Rydberg blockade on a 26-site patch of the honeycomb lattice, at detuning Δ = 1

26 atoms sit on a triangular grid of spacing 1 (dots are empty):
   .   1   .   2   .
 .   .   3   4   .   .
   5   6   .   7   8
 9   .  10  11   .  12
   .  13   .  14   .
15   .  16  17   .  18
  19  20   .  21  22
 .   .  23  24   .   .
   .  25   .  26   .
A radius of 1.3 blockades 28 pairs. No such pair may be doubly excited. In units of half the Rabi frequency, H = −Σ σˣᵢ − Δk on the allowed configurations, where k counts excited atoms and Δ = 1. Bound the lowest energy E₀.

Bounds, including those on Hψ/ψ, ⟨k⟩ and the cliques' levels, are rounded outwards (lower ones down, upper ones up). Widths come from the printed bounds.

Keeping the blockade only inside the cliques {1,3}, {2,4}, {5,9}, {6,10}, {7,11}, {8,12}, {13}, {14}, {15,19}, {16,20}, {17,21}, {18,22}, {23,25}, {24,26} enlarges the space, which can only lower the energy. Each clique is then a superatom whose drive grows as √size, with lowest level −(1 + √(1 + 4×2))/2 = −2 and −(1 + √(1 + 4×1))/2 > −1.619, so E₀ ≥ −12×2 − 2×1.619 = −27.238.

Off-diagonal elements are ≤ 0, so E₀ ≥ min Hψ/ψ for any ψ > 0 (Barta). The N(k) configurations with k excitations leave at most F(k) atoms free to be excited. Take ψ = 1.05ᵏ. Then Hψ/ψ (last column) is lowest for an excited set that leaves the most free:
k | N | F | −k/1.05 − k − 1.05F ≥
0 | 1 | 26 | −27.3
1 | 26 | 24 | −27.16
2 | 297 | 22 | −27.01
3 | 1970 | 20 | −26.86
4 | 8448 | 18 | −26.71
5 | 24,670 | 16 | −26.57
6 | 50,302 | 14 | −26.42
7 | 72,186 | 13 | −27.32
8 | 72,482 | 11 | −27.17
9 | 49,930 | 9 | −27.03
10 | 22,752 | 7 | −26.88
11 | 6456 | 5 | −26.73
12 | 1029 | 3 | −26.58
13 | 74 | 1 | −26.44
14 | 1 | 0 | −27.34
So this ψ gives E₀ ≥ −27.34. From above, ψ = 1.1ᵏ weights the rows by N×1.21ᵏ ≈ 1, 31.5, 435, 3490, 18,109, 63,988, 157,869, 274,126, 333,053, 277,607, 153,064, 52,554, 10,135, 882, 14.4. The unrounded weights give ⟨k⟩ ≥ 7.9345, so E₀ ≤ −(1 + 2/1.1)⟨k⟩ ≤ −22.36.

Now let ψ be any function of k. Barta gives E₀ ≥ −26.93 if every ratio r(k) = ψ(k+1)/ψ(k) has F(k)r(k) ≤ 26.93 − k − k/r(k−1). Rounding each down:
  r(0) = 26.93/26 → 1.0357
  r(1) = (26.93 − 1 − 1/1.0357)/24 → 1.0401
  r(2) = (26.93 − 2 − 2/1.0401)/22 → 1.0457
  r(3) = (26.93 − 3 − 3/1.0457)/20 → 1.053
  r(4) = (26.93 − 4 − 4/1.053)/18 → 1.0628
  r(5) = (26.93 − 5 − 5/1.0628)/16 → 1.0765
  r(6) = (26.93 − 6 − 6/1.0765)/14 → 1.0968
  r(7) = (26.93 − 7 − 7/1.0968)/13 → 1.0421
  r(8) = (26.93 − 8 − 8/1.0421)/11 → 1.023
  r(9) = (26.93 − 9 − 9/1.023)/9 → 1.0147
  r(10) = (26.93 − 10 − 10/1.0147)/7 → 1.0106
  r(11) = (26.93 − 11 − 11/1.0106)/5 → 1.009
  r(12) = (26.93 − 12 − 12/1.009)/3 → 1.0123
  r(13) = (26.93 − 13 − 13/1.0123)/1 → 1.0879
and finally 26.93 − 14 − 14/1.0879 ≈ 0.061 ≥ 0. This is a tridiagonal eigenproblem with squared off-diagonals (k+1)F(k) = 26, 48, 66, 80, 90, 96, 98, 104, 99, 90, 77, 60, 39, 14. Rayleigh's upper bound replaces F(k) by its mean (k+1)N(k+1)/N(k), giving 26, 2²×297/26 ≈ 45.7, 3²×1970/297 ≈ 59.7, 4²×8448/1970 ≈ 68.6, 5²×24670/8448 ≈ 73.0, 6²×50302/24670 ≈ 73.4, 7²×72186/50302 ≈ 70.3, 8²×72482/72186 ≈ 64.3, 9²×49930/72482 ≈ 55.8, 10²×22752/49930 ≈ 45.6, 11²×6456/22752 ≈ 34.3, 12²×1029/6456 ≈ 23.0, 13²×74/1029 ≈ 12.2, 14²×1/74 ≈ 2.65.

Or each excited atom brings its own factor:
atoms | neighbours | factor | true occupation ≈
1, 2, 25, 26 | 1: {3} | 1.15 | 0.63
9, 12, 15, 18 | 9: {5} | 1.15 | 0.62
5, 8, 19, 22 | 5: {6,9} | 0.84 | 0.07
13, 14 | 13: {10,16} | 1.15 | 0.51
3, 4, 23, 24 | 3: {1,4,6} | 0.84 | 0.06
6, 7, 20, 21 | 6: {3,5,10} | 1.15 | 0.49
10, 11, 16, 17 | 10: {6,11,13} | 0.84 | 0.10
Of the 310,624 configurations, none is worse than the first of these three:
  {1,4,6,8,9,11,13,15,17,20,22,24,25} excited, none free: −13 − 7/1.15 − 6/0.84 ≥ −26.230
  none excited, all free: −14×1.15 − 12×0.84 ≥ −26.180
  {1,6,9,13,15,20,25} excited, {2,4,7,8,11,12,14,17,18,21,22,24,26} free: −7 − 7/1.15 − 7×1.15 − 6×0.84 ≥ −26.177
So E₀ ≥ −26.230, against −27.34 with one factor.

Barta's and Rayleigh's bounds, each optimized separately, with parameters counted after symmetry and widths relative to the 9.3747 that driving provably gains below −14:
  ψ(k), from the two tridiagonal eigenvalues (14 parameters): [−26.9296, −22.3920], 48%
  a factor per excited atom (7 parameters, 0.9 s): [−26.2022, −23.2622], 31%
  × a function of k (20 parameters, 3 s): [−25.7427, −23.2680], 26%
  × a factor per free atom (25 parameters, 5 s): [−24.0447, −23.3523], 7.4%
  × pair factors at distance 2 in the blockade graph (34 parameters, 6 s): [−23.9038, −23.3536], 5.9%
  eigenvector (all 310,624 configurations, 3 s): [−23.3748, −23.3747]

Elsewhere ψ(k) gives [−5.85, −5.58] at Δ = −4, [−18.79, −15.82] at Δ = 0, [−36.90, −31.71] at Δ = 2 and [−280.71, −280.13] at Δ = 20. For large Δ the ends approach −14Δ − 14/Δ and −14Δ − 2.65/Δ.